Weighted clusters for the spin-1/2 J–Q model on the pendant-spin square lattice, J = (1, 1), Q = 2

Spins 1/2 sit on the infinite square lattice with one extra site hanging from every site. Its 2D cell has two sites (A, B), and A(1,0) is A shifted by (1,0) cells. Each cell's three bonds form two symmetry classes:
class 1, J₁ = 1: A–A(1,0), A–A(0,1) (making a connected net)
class 2, J₂ = 1: A–B (to the pendant sites, making dimers)
H = Σ J Sᵢ·Sⱼ − Q Σ R counts each bond once, with Q = 2 and ħ = 1. Each cell has a term R on the ring A–A(0,1)–A(1,1)–A(1,0). On a ring 1–2–3–4, R = Π₁₂Π₃₄ + Π₁₄Π₂₃, with the singlet projector Πᵢⱼ = 1/4 − Sᵢ·Sⱼ. Bound the ground-state energy per site, e.

Bounds are rounded outwards (lower ones down, upper ones up). Unless stated otherwise, gaps and percentages come from the printed numbers.

Let c₁, c₂ be the means of ⟨S·S⟩ over each class and r that of ⟨R⟩ over the rings. Then e = c₁ + 0.5 c₂ − r. One bond has S·S = −3/4, 1/4 at total spin 0, 1, with levels −0.75, 0.25. R lies between 0 and 3/2. Term by term, e ≥ −(3/2) × 0.75 − (1/2) × 3 = −2.6250.

Any state bounds e from above. These repeat a unit along the given cell vectors, perhaps with commuting or disjoint gates on top, so that interval arithmetic can evaluate them on the infinite lattice.
optimized unit | repeated by | e ≤
four unentangled spins | (1,1) (1,−1) | −0.875 + 10⁻⁶
one 16-site cluster | (2,2) (2,−2) | −1.1144
one 16-site cluster joined by two 4-site gates | (2,2) (2,−2) | −1.1955

For Anderson's cluster bound, spread one cell's total couplings, 2 for c₁, 1 for c₂ and −2 for r, over the matching terms in a cluster, to make an operator W. Averaged over its symmetry copies, ⟨W⟩ = 2e in the ground state, so e ≥ λ/2 for its lowest eigenvalue λ. The weights can be tuned, and other terms added with weights that cancel over equivalent places, since neither changes that average. These are six of 38 clusters tried with tuned weights, each the best trade-off of bound and simplicity in its size range, except V, picked as a weaker contrast:
I, a class-1 bond with five of its eight neighbours: A, A(1,0), B, A(0,1), A(0,−1), A(1,1), A(1,−1)
II, A with its five neighbours and two further sites: A, A(−1,0), A(1,0), A(0,1), A(0,−1), B, A(−1,1), A(−1,−1)
III, A with its five neighbours and four further sites: A, B, A(1,0), A(−1,0), A(0,1), A(0,−1), A(1,1), A(1,−1), A(−1,1), A(−1,−1)
IV, a class-1 bond with its eight neighbours and three further sites: A, A(1,0), B, A(0,1), A(0,−1), B(1,0), A(1,1), A(1,−1), A(−1,0), A(2,0), B(−1,0), A(−1,1), A(−1,−1)
V, A with four of its five neighbours and eight further sites: A, A(1,0), A(−1,0), A(0,1), A(0,−1), A(1,1), A(1,−1), A(−1,1), A(−1,−1), B(1,1), B(1,−1), B(−1,1), B(−1,−1)
VI, a class-1 square with its twelve neighbours: A, A(1,0), A(1,1), A(0,1), B, B(1,0), B(0,1), B(1,1), A(−1,0), A(0,−1), A(2,0), A(1,−1), A(−1,1), A(0,2), A(2,1), A(1,2)

The table has certified lower bounds on e, with the number of free weights in brackets. The gap is from a row's best bound to the best trial state's energy, relative to 1.0705, that state's depth below the infinite-temperature energy −0.125.
cluster | sites | bonds by class | equal weights | tuned weights | added pair terms | added four-site terms | gap | seconds
I | 7 | 7+1 | −1.8016 | −1.5566 (3) | −1.5527 (6) | −1.5524 (20) | 33% | <0.1
II | 8 | 8+1 | −1.7569 | −1.3804 (4) | −1.3674 (11) | −1.3636 (64) | 16% | 0.3
III | 10 | 12+1 | −1.4975 | −1.3467 (1) | −1.3333 (3) | −1.3284 (11) | 12% | 0.4
IV | 13 | 13+3 | −1.4433 | −1.3394 (10) | −1.2950 (37) | not run | 9.3% | 4
V | 13 | 12+4 | −1.5152 | −1.4777 (1) | −1.4457 (3) | −1.4435 (11) | 23% | 1
VI | 16 | 16+4 | −1.5104 | −1.3186 (3) | −1.2891 (8) | not run | 8.7% | 22
On VI, tuned weights close 61% of the gap from −1.5104 and added pair terms 9.4%. The 10 sites of III beat the 13 of V by 0.1151.

Number the sites of VI from 1 to 16. Each row's terms share its weight evenly.
for | terms | equal weight | mean in a ground state of that W | tuned weight
c₁ | 1–2, 1–4, 2–3, 3–4 | 0.5 | −0.424 | 2
c₁ | 1–9, 1–10, 2–11, 2–12, 3–15, 3–16, 4–13, 4–14 | 1 | −0.188 | 1.2
c₁ | 9–13, 10–12, 11–15, 14–16 | 0.5 | −0.693 | −1.2
c₂ | 1–5, 2–6, 3–8, 4–7 | 1 | −0.192 | 1
r | 1–4–3–2 | −0.4 | 1.165 | −0.2
r | 2–3–15–11, 4–14–16–3, 9–13–4–1, 10–1–2–12 | −1.6 | 1.010 | −1.8
Equal weights let c₁ be −0.693 on 9–13 but −0.188 on the equivalent 1–9. Tuning gives these two terms the weights −0.30 and 0.15, and both means become −0.343 in a mixture of the tuned W's lowest states. For total Sᶻ = 0, 1, 2, 3, 4, W's lowest levels are −2.6376, −2.6214, −2.5879, −2.5325, −2.4580, and no other sector goes below the least of them. With these rounded weights, interval Cholesky factorization proves W ≥ −2.6376, so e ≥ −1.3188. The table's −1.3186 comes from a separate certificate, with the weights tuned to seven decimals.

That optimum still tells apart operators that the lattice makes equivalent. Added terms equalize the sets (a), (b) and (c) in turn, each the best of up to four tried, using four of the five further free weights.
set | added terms | mean just before its turn | weight
(a) | S·S on 1–3, 2–4 | 0.172 | −1.1
(a) | S·S on 1–12, 1–13, 2–10, 2–15, 3–11, 3–14, 4–9, 4–16 | 0.202 | 0.96
(a) | S·S on 9–10, 11–12, 13–14, 15–16 | 0.222 | 0.14
(b) | S·S on 1–6, 1–7, 2–5, 2–8, 3–6, 3–7, 4–5, 4–8 | 0.180 | −0.52
(b) | S·S on 5–9, 5–10, 6–11, 6–12, 7–13, 7–14, 8–15, 8–16 | 0.221 | 0.52
(c) | S·S on 1–8, 2–7, 3–5, 4–6 | −0.168 | 0.16
(c) | S·S on 5–12, 5–13, 6–10, 6–15, 7–9, 7–16, 8–11, 8–14 | −0.249 | −0.16
The six earlier weights are now 1.35, 1.8, −1.15, 1, −0.32, −1.68. With this rounding, W ≥ −2.5870, so e ≥ −1.2935, a gain of 0.0253. With unrounded weights, the three steps bring 55%, 34% and 11% of the gain. The table's −1.2891 comes from a separate certificate, with all eight free weights tuned to seven decimals.

The best lower bound is the table's entry for VI with added pair terms, whose certificate isn't printed. So −1.2891 ≤ e ≤ −1.1955, which is 0.3205 to 0.4141 below the unentangled state's −0.875. Diagonalizing 20 sites with periods (3,−1) (1,3) gives an uncertified −1.2546.
uncertified mean | optimum of cluster VI | best trial state | difference × coefficient in e
c₁ | −0.3335 | −0.3216 | 0.0119
c₂ | −0.2262 | −0.2429 | −0.0084
r | 0.8424 | 0.7525 | 0.0899
The last column adds up to 0.0934, which differs from cluster VI's gap of 0.0936 owing to rounding.

Retuning cluster IV, without added terms, at other values of Q gives these bounds, beside its uncertified means:
Q | e ≥ | c₁ | c₂ | r
0.5 | −0.7098 | −0.33 | −0.37 | 0.77
1 | −0.9105 | −0.35 | −0.30 | 0.83
1.5 | −1.1223 | −0.35 | −0.25 | 0.86
2.5 | −1.5594 | −0.35 | −0.20 | 0.88
3 | −1.7813 | −0.35 | −0.19 | 0.89
4 | −2.2282 | −0.35 | −0.17 | 0.90
Used as a trial state at another Q, the original ground state has energy e + (−0.5 r)(Q − 2), which can't be below that row's bound. Since e ≤ −1.1955, Q = 4 gives r ≤ (−2.2282 + 1.1955)/(−1) ≤ 1.033 and Q = 0.5 gives r ≥ (−0.7098 + 1.1955)/0.75 ≥ 0.647.